Density-matrix conditions for a seven-site cluster with 12 bonds in the Hubbard model

The seven sites have one orbital each, and the 12 bonds are 1–2–3–4–5–6, 1–4, 1–5, 1–6, 2–4, 2–5, 2–7 and 3–5. The Hamiltonian is H = −t Σ hᵢⱼ + U Σ nᵢ↑nᵢ↓, where hᵢⱼ = Σσ (c†ᵢσ cⱼσ + h.c.) hops along a bond. Here t = −1 and U = 4, so energies are in units of |t|.

We bound E₀, the lowest energy of this finite lattice model with nine electrons and any spin, by minimizing ⟨H⟩ under conditions that every two-electron density matrix obeys. The dual solutions are verified in interval arithmetic.

Bounds are rounded outwards (lower ones down, upper ones up). Gaps, gains and their percentages come from the printed numbers.

The one-electron levels are −1.909, −1.478, −1.326, −0.438, 0.350, 0.891 and 3.912, so nine free electrons leave an open shell, with one in the orbital at 0.350. The best determinant found gives E₀ ≤ 0.832 and a Lanczos vector of spin 1/2 over 735 determinants gives E₀ ≤ 0.217, a correlation energy of 0.615.

Averaged over spin rotations, the one- and two-electron density matrices have 665 distinct entries, which fix ⟨H⟩ and are tied by ⟨Σnᵢ⟩ = 9 and ⟨c†c(Σnᵢ − 9)⟩ = 0. Condition D asks for ⟨A†A⟩ ≥ 0 for every combination A of products cc, which gives blocks of 28 singlet and 21 triplet pairs. Alone, it lets all 36 electron pairs take the ground state of two electrons with the one-body terms divided by 8. That energy is at least −0.4217 for a singlet and −0.4235 for a triplet, so E₀ ≥ 36×(−0.4235) = −15.2460. This puts 4.50 electrons in one orbital.

Q does the same for c†c†, and G for c†c less a constant, with 49 charge and 49 spin operators. T1 and T2 ask for ⟨A†A + AA†⟩ ≥ 0 with A made of ccc or of c†cc, in which three-electron terms cancel; T2 has 343 spin-½ and 147 spin-3/2 operators.

conditions | largest block | seconds | E₀ ≥ | gap/correlation energy
DQ | 28 | 0.2 | −0.646 | 140%
DG | 49 | 0.3 | −0.547 | 124%
DQG | 49 | 0.4 | 0.014 | 33%
DQG + T1 | 112 | 1.0 | 0.082 | 22%
DQG + T2 terms within a bond | 79 | 0.7 | 0.014 | 33%
DQG + T2 terms on any two sites | 133 | 1 | 0.040 | 29%
DQG + T1 + T2 | 343 | 14 | 0.170 | 7.6%
DQG at Sᶻ = ½, without the spin average | 97 | 5.1 | 0.085 | 21%

The optima found violate the missing conditions by these lowest eigenvalues, for A with a unit vector of coefficients over distinct products of spin orbitals.

optimum | Q (singlet, triplet) | G (charge, spin) | T1 (spin ½, 3/2) | T2 (spin ½, 3/2)
D | −3.5, −1.2 | −16, −3.8 | −3.5, −1.2 | −16, −3.8
DQ | imposed | −0.11, −0.20 | −0.080, −0.062 | −0.23, −0.23
DG | −0.17, −0.033 | imposed | −0.15, −0.031 | −0.19, −0.081
DQG | imposed | imposed | −0.020, −0.0048 | −0.030, −0.016
DQG + T1 | imposed | imposed | imposed | −0.015, −0.012

A most violated T2 operator at the DQG optimum has 3%, 65% and 32% of its weight on one, two and three sites. Of the 0.156 that T1 and T2 gain together, T1 alone brings 44% and T2 within bonds 0%. Taking one block out of DQG lowers its unrounded bound by 0.467 for Q's singlets, 0.268 for G's spin block, 0.034 for D's singlets, 0.032 for G's charge block and 0.008 for Q's triplets, and by under 0.001 for D's triplets. Some of the uncertified optimal moments compare with the trial state's as follows.

moment | DQ | DQG | all five | trial state
⟨n₁⟩ | 1.269 | 1.257 | 1.247 | 1.239
⟨n₂⟩ | 1.315 | 1.345 | 1.372 | 1.389
⟨n₃⟩ | 1.269 | 1.248 | 1.243 | 1.243
⟨n₄⟩ | 1.423 | 1.433 | 1.425 | 1.425
⟨n₅⟩ | 1.369 | 1.416 | 1.430 | 1.439
⟨n₁↑n₁↓⟩ | 0.289 | 0.304 | 0.302 | 0.299
⟨n₂↑n₂↓⟩ | 0.337 | 0.388 | 0.423 | 0.441
⟨n₃↑n₃↓⟩ | 0.284 | 0.287 | 0.293 | 0.296
⟨n₄↑n₄↓⟩ | 0.431 | 0.459 | 0.460 | 0.464
⟨n₅↑n₅↓⟩ | 0.379 | 0.449 | 0.471 | 0.482
⟨h₁₂⟩ | −0.317 | −0.367 | −0.348 | −0.328
⟨h₁₄⟩ | −0.391 | −0.399 | −0.358 | −0.335
⟨h₁₅⟩ | −1.009 | −0.979 | −1.006 | −1.020
⟨h₁₆⟩ | −1.177 | −1.116 | −1.155 | −1.185
⟨h₂₃⟩ | −0.840 | −0.815 | −0.859 | −0.883
⟨S₁·S₂⟩ | −0.018 | −0.026 | −0.019 | −0.016
⟨S₁·S₄⟩ | −0.032 | −0.035 | −0.025 | −0.022
⟨S₁·S₅⟩ | −0.261 | −0.153 | −0.148 | −0.147
⟨S₁·S₆⟩ | −0.376 | −0.295 | −0.316 | −0.332
natural occupation 4 | 1.829 | 1.766 | 1.770 | 1.782
natural occupation 5 | 1.134 | 1.029 | 1.021 | 1.010
natural occupation 6 | 0.159 | 0.290 | 0.266 | 0.241

As the electron number N varies, the first three rungs give these lower bounds.

N | best determinant | trial spin | E₀ ≤ | DQ | DG | DQG | last gap/correlation energy
5 | −5.293 | 1/2 | −5.881 | −6.809 | −6.320 | −6.209 | 56%
6 | −5.110 | 0 | −5.967 | −7.239 | −6.303 | −6.247 | 33%
7 | −3.765 | 1/2 | −4.613 | −6.235 | −5.289 | −5.158 | 64%
8 | −1.685 | 0 | −2.549 | −3.906 | −3.285 | −2.936 | 45%
9 | 0.832 | 1/2 | 0.217 | −0.646 | −0.547 | 0.014 | 33%
10 | 4.249 | 0 | 3.851 | 3.335 | 2.934 | 3.753 | 25%
11 | 8.359 | 1/2 | 8.095 | 7.814 | 7.214 | 8.053 | 16%